Moment hierarchy for the spin-5/2 Heisenberg model on a four-coordinated tetragonal net, J = (0.3, 0.4, 1)

Spins 5/2 sit on an infinite four-coordinated tetragonal net. Its 3D cell has eight sites (A1 to A8), and A4(0,0,−1) is A4 shifted by (0,0,−1) cells. Each cell's 16 bonds form three symmetry classes:
class 1, J₁ = 0.3: A1–A5, A2–A8, A3–A4(0,0,−1), A6–A7 (making dimers)
class 2, J₂ = 0.4: A1–A5(0,0,−1), A2–A8(0,0,1), A3–A4, A6–A7(0,0,−1) (making dimers)
class 3, J₃ = 1: A1–A2, A1–A3, A2–A6, A3–A6, A4–A5(−1,0,1), A4–A7(0,−1,0), A5–A8(0,−1,0), A7–A8(−1,0,1) (making squares)
H = Σ J Sᵢ·Sⱼ counts each bond once, with ħ = 1. Bound the ground-state energy per site, e.

Bounds and proved ranges are rounded outwards (lower ends down, upper ends up), and a tiny safety margin can shift even round values. Gaps and percentages come from the printed numbers.

Let c₁, c₂, c₃ be the means of ⟨S·S⟩ over each class. Then e = 0.15 c₁ + 0.2 c₂ + c₃. Squares give a first bound. Their four-spin terms cancel by S×S = iS, and an unbonded pair is given its extreme S·S.
Let S be A1's spin, and L₁ the spin of A5, L₂ the spin of A5(0,0,−1) and L₃ the sum over A2, A3. For U = −7.5 S − 0.7 L₁ − L₂ − 2.5 L₃ + iS×(0.3 L₁ + 0.4 L₂ + L₃) and V = 18.8 + S·(0.3 L₁ + 0.4 L₂ + L₃),
  0 ≤ U†·U + V² = 845.6275 + 25.77 S·L₁ + 35.08 S·L₂ + 84.1 S·L₃ + 1.2775 L₁² + 3.5 L₁·L₂ + 8.75 L₁·L₃ + 2.4 L₂² + 12L₂·L₃ + 15L₃².
On average S·L₁ = c₁, S·L₂ = c₂, S·L₃ = 2c₃, L₁² = 8.75, L₁·L₂ ≤ 6.25, L₁·L₃ ≤ 12.5, L₂² = 8.75, L₂·L₃ ≤ 12.5 and L₃² ≤ 30, so 25.77 c₁ + 35.08 c₂ + 168.2 c₃ ≥ −1609.055625.
Multiplying by 0.005701 gives e ≥ −9.17323 + R, with the remainder R = 0.00309 c₁ + 0.000009 c₂ + 0.0411 c₃ (rounded away from zero). Since c₁ ≥ −35/4, c₂ ≥ −35/4 and c₃ ≥ −35/4, R ≥ −0.38675. So e ≥ −9.5600.

Any state bounds e from above. These repeat a unit along the given cell vectors, perhaps with commuting or disjoint gates on top, so that interval arithmetic can evaluate them on the infinite lattice.
optimized unit | repeated by | e ≤
eight unentangled spins | (1,0,0) (0,1,0) (0,0,1) | −8.4375 + 10⁻⁶
eight spins with 16 commuting gates exp(−iθSᶻSᶻ), one a bond, in local axes | (1,0,0) (0,1,0) (0,0,1) | −8.9782
four 4-site clusters | (1,0,0) (0,1,0) (0,0,2) | −9.0222
two 4-site clusters joined by four 2-site gates | (1,0,0) (0,1,0) (0,0,1) | −9.0738

The matrix ⟨P†Q⟩ over any list of operators is positive semidefinite in every state. A ground state averaged over symmetries keeps its energy, so entries can be equated under translations and 16 point operations, and many vanish or coincide by spin symmetries and time reversal. Optimizing over the remaining entries, or moments, is a semidefinite program, whose dual certificate is verified in interval arithmetic. The list is centred on A1, with 1 included, and reach is the sum of an operator's sites' distances from the centre, in bonds. For example, with A1, A5, A5(0,0,−1) as sites 0 to 2, the matrix's real part, summed over components, includes
P \ Q | S₀ | S₁ | S₂ | iS₀×S₁ | iS₀×S₂
S₀ | 35/4 | c₁ | c₂ | −c₁ | −c₂
S₁ | c₁ | 35/4 | ⟨S₁·S₂⟩ | c₁ | 0
S₂ | c₂ | ⟨S₁·S₂⟩ | 35/4 | 0 | c₂
iS₀×S₁ | −c₁ | c₁ | 0 | 1225/16 − c₁ − ⟨(S₀·S₁)²⟩ | (35/4)⟨S₁·S₂⟩ − Re⟨(S₀·S₁)(S₀·S₂)⟩
iS₀×S₂ | −c₂ | 0 | c₂ | (35/4)⟨S₁·S₂⟩ − Re⟨(S₀·S₁)(S₀·S₂)⟩ | 1225/16 − c₂ − ⟨(S₀·S₂)²⟩

rung | operators added (how many) | moments | e ≥ | relative gap to −9.0738 | uncertified c₁, c₂, c₃ | seconds
1 | Sᵢ to reach 1 (5) | 7 | −11.8126 | 30% | −8.75, −8.75, −8.75 | <0.1
2 | Sᵢ to reach 3 (40) | 91 | −11.8126 | 30% | −8.75, −8.75, −8.75 | <0.1
3 | Sᵢ·Sⱼ on bonds to reach 3 (16) | 138 | −11.8126 | 30% | −8.75, −8.75, −8.75 | <0.1
4 | Sᵢ×Sⱼ on bonds to reach 5 (48) | 471 | −9.2181 | 1.6% | −5.99, −6.15, −7.09 | 0.3
5 | rank-2 SᵢSⱼ on bonds to reach 3 (16) | 471 | −9.2167 | 1.6% | −5.99, −6.15, −7.09 | 0.3
6 | products of spins two steps apart to reach 2 (51) | 1083 | −9.1757 | 1.1% | −5.91, −6.08, −7.07 | 1
7 | three-spin products to reach 2 (24) | 1199 | −9.1694 | 1.1% | −5.90, −6.08, −7.07 | 2
8 | Sᵢ to reach 4 (83); Sᵢ·Sⱼ on bonds to reach 7 (112); Sᵢ×Sⱼ on bonds to reach 7 (112); rank-2 SᵢSⱼ on bonds to reach 7 (112); three-spin products to reach 4 (76) | 4436 | −9.1457 | 0.79% | −5.88, −6.04, −7.05 | 40
Rank 2 is the symmetric traceless part of the tensor product, and pairs two steps apart get all three products. Three-spin products live on connected triples, as Sᵢ(Sⱼ·Sₖ) and Sᵢ·(Sⱼ×Sₖ). The levels of a two-arm star require 2c₃ ≥ −15, but rungs 1, 2 and 3 have −17.50, −17.50 and −17.50. Rung 4 has −14.18.

Starting from rung 7's −9.1694, each group of operators is either dropped or extended by one shell, and the extensions' gains were used to choose rung 8:
operators | e ≥ if dropped | next reach (how many) | moments | e ≥ if extended
Sᵢ | −9.2609 | 4 (83) | 1705 | −9.1615
Sᵢ·Sⱼ on bonds | −9.1815 | 5 (48) | 1480 | −9.1688
Sᵢ×Sⱼ on bonds | −9.2440 | 7 (112) | 2279 | −9.1579
rank-2 SᵢSⱼ on bonds | −9.1694 | 5 (48) | 1480 | −9.1694
products of spins two steps apart | −9.1834 | not run | – | –
three-spin products | −9.1757 | 3 (72) | 1775 | −9.1625
Dropping Sᵢ costs most, 0.0915 or 96% of that rung's gap. Of the extensions that were run, that of Sᵢ×Sⱼ on bonds gains most, 0.0115 or 12% of that rung's gap.

Rung 8 raises the −9.5600 worked out above to −9.1457, with a separate certificate that isn't printed. So −9.1457 ≤ e ≤ −9.0738, which is 0.6363 to 0.7082 below the unentangled state's −8.4375. Quantum Monte Carlo on 1024 sites at temperature 1/20 gives an uncertified −9.1198 ± 0.0021, 36% of the way from the lower bound to the upper. Minimizing and maximizing a mean under rung 7 and e ≤ −9.0738 bounds it too.
symmetry-averaged mean | rung 8, uncertified | best trial state | proved range
c₁ | −5.885 | −5.512 | −6.674 to −4.754
c₂ | −6.045 | −6.043 | −6.793 to −5.065
c₃ | −7.054 | −7.039 | −7.258 to −6.782
S·S on A1–A6 (2 steps) | 6.194 | not run | ≥ 5.893
S·S on A1–A8 (2 steps) | 5.577 | not run | 4.572 to 6.074
S·S on A1–A2(0,0,−1) (3 steps) | −5.505 | not run | −6.314 to −4.127
S·S on A1–A2(0,0,1) (3 steps) | −5.508 | not run | not run
S·S on A1–A6(0,0,1) (4 steps) | 5.496 | not run | not run

At other values of J₁, rung 7 and a state with commuting gates, its repeating unit and angles chosen afresh for each row, give these bounds, beside the rung's uncertified means:
J₁ | e ≥ | e ≤ | relative gap | c₁ | c₂ | c₃ | S·S on A1–A6
−0.3 | −8.8585 | −8.5569 | 3.5% | 3.90 | −5.95 | −7.08 | 6.22
−0.1 | −8.5081 | −8.2345 | 3.3% | 3.04 | −5.93 | −7.17 | 6.21
0.1 | −8.6068 | −8.3774 | 2.7% | −5.25 | −5.97 | −7.15 | 6.21
0.5 | −9.7786 | −9.5996 | 1.9% | −6.25 | −6.11 | −6.99 | 6.18
0.7 | −10.4168 | −10.2383 | 1.7% | −6.50 | −6.11 | −6.92 | 6.15
1.1 | −11.7518 | −11.5572 | 1.7% | −6.83 | −6.07 | −6.78 | 6.07